Casimir bounds for a Heisenberg magnet in a field on an infinite decorated chain of three sites per cell

Site i has spin sᵢ and spin vector Sᵢ (ħ = 1). H is the sum of h over all shifts of the site numbers by multiples of 3. Enclose the ground-state energy per cell, e₀, for
  h = S₁·S₂ + S₂·S₃ + S₂·S₄ + S₂·S₆ + S₃·S₄ + S₃·S₅ − 6(S₁ᶻ + S₂ᶻ + S₃ᶻ), with all spins 1

Bounds are rounded outwards (lower ones down, upper ones up). Percentages come from the rounded numbers as printed.

Giving each term its own lowest eigenvalue, e₀ ≥ −30. Larger blocks can do better, and the addition of angular momenta solves some of them. Translates of a term count as the same term.

Two groups of sites whose spins add up to p and q have, at total spin S, a scalar product of at least [S(S+1) − p(p+1) − q(q+1)]/2. When a block's field μ equals one of its allowed values of S, S(S+1)/2 − μS is least there. Allowing single bonds to take shares of the field, write h as the sum of the left sides in
  (1/2)(−S₃·S₄) ≥ −1/2
  S₄·S₂ − 2(S₂ + S₄)ᶻ ≥ (6 − 2·2)/2 − 4 = −3
  (3/2)[S₄·S₃ − 2(S₃ + S₄)ᶻ] ≥ (3/2)[(6 − 2·2)/2 − 4] = −9/2
  S₁·S₂ − (S₁ + S₂)ᶻ ≥ (2 − 2·2)/2 − 1 = −2
  S₅·S₃ − (S₃ + S₅)ᶻ ≥ −2
  S₂·S₃ − (S₂ + S₃)ᶻ ≥ −2
  S₂·S₆ − (S₂ + S₆)ᶻ ≥ −2
The shared terms add up: −1/2 + 3/2 = 1 for S₃·S₄; −1·2 − (3/2)·2 − 1 = −6 for S₁ᶻ; −1·2 − 1 − 1 − 1 − 1 = −6 for S₂ᶻ; −(3/2)·2 − 1 − 1 − 1 = −6 for S₃ᶻ. So e₀ ≥ −16.

Allowing stars (a site with some of its neighbours), write h as the sum of the left sides in
  S₅·(S₃ + S₇) − 2(S₃ + S₅ + S₇)ᶻ ≥ (6 − 2 − 6)/2 − 4 = −5
  S₂·(S₁ + S₆) − 2(S₁ + S₂ + S₆)ᶻ ≥ −5
  S₃·(S₂ + S₄) − 2(S₂ + S₃ + S₄)ᶻ ≥ −5
Here −1·2 − 1·2 − 1·2 = −6 for S₂ᶻ, S₃ᶻ, S₁ᶻ. So e₀ ≥ −15.

Over all pairs of a group with total spin S, Σ Sᵢ·Sⱼ = [S(S+1) − Σ sᵢ(sᵢ+1)]/2. Allowing fully connected groups, write h as the sum of the left sides in
  (3/4)(−S₁ᶻ) ≥ −3/4
  (1/2)[S₅·(S₃ + S₉) − 2(S₃ + S₅ + S₉)ᶻ] ≥ (1/2)[(6 − 2 − 6)/2 − 4] = −5/2
  (1/2)[S₂·(S₁ + S₄) − 3(S₁ + S₂ + S₄)ᶻ] ≥ (1/2)[(12 − 2 − 6)/2 − 9] = −7/2
  (3/8)[S₂·(S₃ + S₆) − 2(S₂ + S₃ + S₆)ᶻ] ≥ (3/8)[(6 − 2 − 6)/2 − 4] = −15/8
  (1/8)[S₆·(S₂ + S₅) − 2(S₂ + S₅ + S₆)ᶻ] ≥ (1/8)[(6 − 2 − 6)/2 − 4] = −5/8
  (1/4)[S₂·S₃ + S₂·S₄ + S₃·S₄ − 2(S₂ + S₃ + S₄)ᶻ] ≥ (1/4)[(6 − 3·2)/2 − 4] = −1
  (1/4)[S₂·S₃ + S₂·S₄ + S₃·S₄ − 3(S₂ + S₃ + S₄)ᶻ] ≥ (1/4)[(12 − 3·2)/2 − 9] = −3/2
  (1/2)[S₃·S₄ + S₃·S₅ + S₄·S₅ − 2(S₃ + S₄ + S₅)ᶻ] ≥ (1/2)[(6 − 3·2)/2 − 4] = −2
Here −3/4 − (1/2)·6 − (1/4)·2 − (1/4)·3 − (1/2)·2 = −6 for S₁ᶻ; 1/2 + 1/2 = 1 for S₃·S₅, S₁·S₂; 1/2 + 3/8 + 1/8 = 1 for S₂·S₆; −(1/2)·2 − (1/2)·3 − (3/8)·2 − (1/8)·4 − (1/4)·2 − (1/4)·3 − (1/2)·2 = −6 for S₂ᶻ; −(1/2)·4 − (3/8)·4 − (1/8)·2 − (1/4)·2 − (1/4)·3 − (1/2)·2 = −6 for S₃ᶻ; 1/2 + 1/4 + 1/4 = 1 for S₂·S₄; 3/8 + 1/8 + 1/4 + 1/4 = 1 for S₂·S₃; 1/4 + 1/4 + 1/2 = 1 for S₃·S₄. So e₀ ≥ −55/4 = −13.75.

Allowing bipartite blocks (two groups with every bond between them), write h as the sum of the left sides in
  (1/3)[S₂·(S₄ + S₆) − 2(S₂ + S₄ + S₆)ᶻ] ≥ (1/3)[(6 − 2 − 6)/2 − 4] = −5/3
  (1/3)[S₂·(S₁ + S₄ + S₆) − 4(S₁ + S₂ + S₄ + S₆)ᶻ] ≥ (1/3)[(20 − 2 − 12)/2 − 16] = −13/3
  (1/3)[S₂·S₃ + S₂·S₄ + S₃·S₄ − 3(S₂ + S₃ + S₄)ᶻ] ≥ (1/3)[(12 − 3·2)/2 − 9] = −2
  (1/3)[S₃·S₄ + S₃·S₅ + S₄·S₅ − 2(S₃ + S₄ + S₅)ᶻ] ≥ (1/3)[(6 − 3·2)/2 − 4] = −4/3
  (1/3)[S₃·S₄ + S₃·S₅ + S₄·S₅ − 3(S₃ + S₄ + S₅)ᶻ] ≥ −2
  (1/3)[(S₂ + S₅)·(S₃ + S₆) − 2(S₂ + S₃ + S₅ + S₆)ᶻ] ≥ (1/3)[(6 − 2·6)/2 − 4] = −7/3
Here 1/3 + 1/3 + 1/3 = 1 for S₂·S₄, S₂·S₆, S₁·S₂, S₃·S₄, S₃·S₅; −(1/3)·2 − (1/3)·4 − (1/3)·3 − (1/3)·2 − (1/3)·3 − (1/3)·4 = −6 for S₂ᶻ, S₃ᶻ; −(1/3)·2 − (1/3)·8 − (1/3)·3 − (1/3)·2 − (1/3)·3 = −6 for S₁ᶻ; 1/3 + (1/3)·2 = 1 for S₂·S₃. So e₀ ≥ −41/3 ≥ −13.6667.

For an upper bound, take coherent spins in a plane that contains the field, with sites 1 to 3 at 330°, 60°, 330° from the field in every cell. Each bond gives its coupling times sᵢsⱼ times a cosine, and each site its field term with sᵢ times a cosine. Leaving out any zeros, ⟨h⟩ = 1 − 6·(√3/2) − 6·(1/2) − 6·(√3/2) = −2 − 6√3 ≤ −12.3923.

Hence −13.6667 ≤ e₀ ≤ −12.3923, a gap of 10% of the trial energy's depth below the spectrum's mean (at 0).